Sums of squares for the gap of a qutrit chain with a matrix-product ground state

On an infinite chain with the states |0⟩, |1⟩, |2⟩, Ω has amplitudes ⋯A(s₁)A(s₂)⋯, where
A(0) = [[2,0], [1,−1]]
A(1) = [[1,1], [2,−2]]
A(2) = [[1,−2], [1,2]]
In H = Σhᵢ, each h projects 2 adjacent sites on the kernel of their density matrix in Ω. Bound the bulk gap Δ.

All bounds are rounded outwards (lower ones down, upper ones up). The percentage width comes from the printed bounds, as does the percentage after “at least”, which is rounded down.

The entries of A(s₁)A(s₂) give the 2-site states that occur in Ω:
(1,1): 4|00⟩ + 2|01⟩ + 2|02⟩ + 3|10⟩ + 3|11⟩ + 2|12⟩ − 3|21⟩ − |22⟩
(1,2): 2|01⟩ − 4|02⟩ − |10⟩ − |11⟩ + 2|20⟩ + 5|21⟩ − 6|22⟩
(2,1): |00⟩ − |01⟩ + 2|10⟩ − 2|11⟩ + 4|20⟩ + 5|21⟩ + 3|22⟩
(2,2): |00⟩ + 3|01⟩ − 4|02⟩ + 2|10⟩ + 6|11⟩ − 8|12⟩ − 2|20⟩ − 3|21⟩ + 2|22⟩
They span 4 of 9 dimensions. Products of length 2 span all 2×2 matrices and 3 sites have exactly 4 zero-energy states. So on any longer stretch those differ only by their end indices, and Ω is the infinite chain's only one. The range of h is the orthogonal complement, spanned by these vectors:
|00⟩ + |01⟩ + |02⟩ − |10⟩ − |11⟩ − |12⟩
|00⟩ + 2|01⟩ − 2|02⟩ − |11⟩ + 2|12⟩ − 3|20⟩ + |21⟩ + 2|22⟩
3|00⟩ − 3|01⟩ − 2|10⟩ + 2|11⟩ − 2|20⟩ + 2|21⟩
2|00⟩ − 2|02⟩ − 4|10⟩ + 2|11⟩ + 2|12⟩ + |20⟩ + 2|22⟩
3|00⟩ − 2|01⟩ − 4|02⟩ + |10⟩ − 4|11⟩ − 3|21⟩

The transfer map E(X) = ΣA(s)XA(s)ᵀ is [[6,−1,−1,5], [5,−2,0,−6], [5,0,−2,−6], [6,−3,−3,9]] on X₁₁,X₁₂,X₂₁,X₂₂. From (x + 2)(x − 14)(x² + x − 18) = 0 its top eigenvalue is λ = 14, with left eigenvector L = [[11,−5], [−5,23]] and right R = [[4,−1], [−1,6]]. The next in modulus is −4.77, so the correlation length is 0.929.

One site has density matrix [[176,264,−95], [264,616,−373], [−95,−373,552]]/1344. A single mode Σₓe^(ikx)(Oₓ − ⟨O⟩)Ω is orthogonal to Ω, so Δ is at most its energy f/S, where f and S are the Fourier sums over all x of ⟨O₀†HOₓ⟩ and of the connected Cₓ = ⟨O₀†Oₓ⟩. Cₓ and S come from unrounded values:
O | ⟨O⟩ | C₀, C₁, C₂ | f | k | S | Δ ≤
|0⟩⟨0| | 11/84 | 803/7056, 23/7056, 23/12348 | 0.154 + 0.00764 cos k | 0 | 0.125 | 1.30
|0⟩⟨1| | 11/56 | 0.420, −193/9408, 47/8232 | 0.596 − 0.0209 cos k | π | 0.477 | 1.30
|0⟩⟨2| | −95/1344 | 0.406, 0.0120, −0.00125 | 0.4688 − 0.04546 cos k | 0 | 0.4291 | 0.987
|1⟩⟨0| | 11/56 | 869/9408, −193/9408, 47/8232 | 0.09762 − 0.01541 cos k | π | 0.1494 | 0.757
|1⟩⟨1| | 11/24 | 143/576, −0.0183, 113/4032 | 0.2675 + 0.03537 cos k | π | 0.3559 | 0.653
|1⟩⟨2| | −0.278 | 0.334, 0.0545, 0.00283 | 0.3406 + 0.08385 cos k | 0 | 0.4533 | 0.937
|2⟩⟨0| | −95/1344 | 0.126, 0.0120, −0.00125 | 0.05711 + 0.008195 cos k | 0 | 0.1494 | 0.438
|2⟩⟨1| | −0.278 | 0.381, 0.0545, 0.00283 | 0.143 + 0.0367 cos k | 0 | 0.501 | 0.359
|2⟩⟨2| | 23/56 | 759/3136, −193/3136, 0.0288 | 0.124 + 0.00926 cos k | π | 0.448 | 0.257
Optimizing a plane wave of one tensor B that replaces the A's on 1, 2, 3, 4, 5 sites (8, 24, 72, 216, 648 parameters, 2 s) gives Δ ≤ 0.0700, 0.06808, 0.06793, 0.06792, 0.06792 at k = π.

Lower bounds. Let εₘ be the least nonzero level of m consecutive terms with open ends. Terms more than 1 apart commute, so their products are ≥ 0, and ‖h‖ ≤ 1. Squaring the block and adding its translates, as Knabe did, then gives Δ ≥ (mεₘ − 1)/(m − 1), which no length below makes positive. More flexibly, a semidefinite program makes Σᵢⱼhᵢhⱼ/(m − |i − j|) − γΣhᵢ/m + Y⊗1 − 1⊗Y ≥ 0 on the block, where Y acts on the excited states of m − 1 terms, within each class of strings that they connect. Over all translates Y cancels and only distant products are missing, so H² ≥ γH and Δ ≥ γ.
m | largest matrix | εₘ ≥ | unknowns in Y | γ | seconds
2 | 27 | 0.0688 | 15 | fails (≈ −0.028) | 0.02
3 | 81 | 0.0690 | 276 | 0.0652 | 0.2
4 | 243 | 0.0710 | 3003 | 0.06765 | 8

What mattered at m = 3. Each version of that inequality is limited by a worst block state (uncertified), whose products at distance 0, 1, … add up to about the best γ, in units of its energy. With Y = 0 it has 2, 50, 48% of its energy on successive terms, whereas Y forces equal shares.
version | products by distance | γ
Y = 0 | 1.000, −1.397, 0.002 | none
no products beyond distance 1 | 1.0000, −0.9923 | 0.00771
full | 1.0000, −0.9485, 0.0137 | 0.0652

So 0.06765 ≤ Δ ≤ 0.06792, a width of 0.40% of the upper bound. The level ε₄ exceeds Δ by at least 4.5%. A ring of 9 sites has gap 0.0729 (uncertified), but these bounds are for the infinite chain.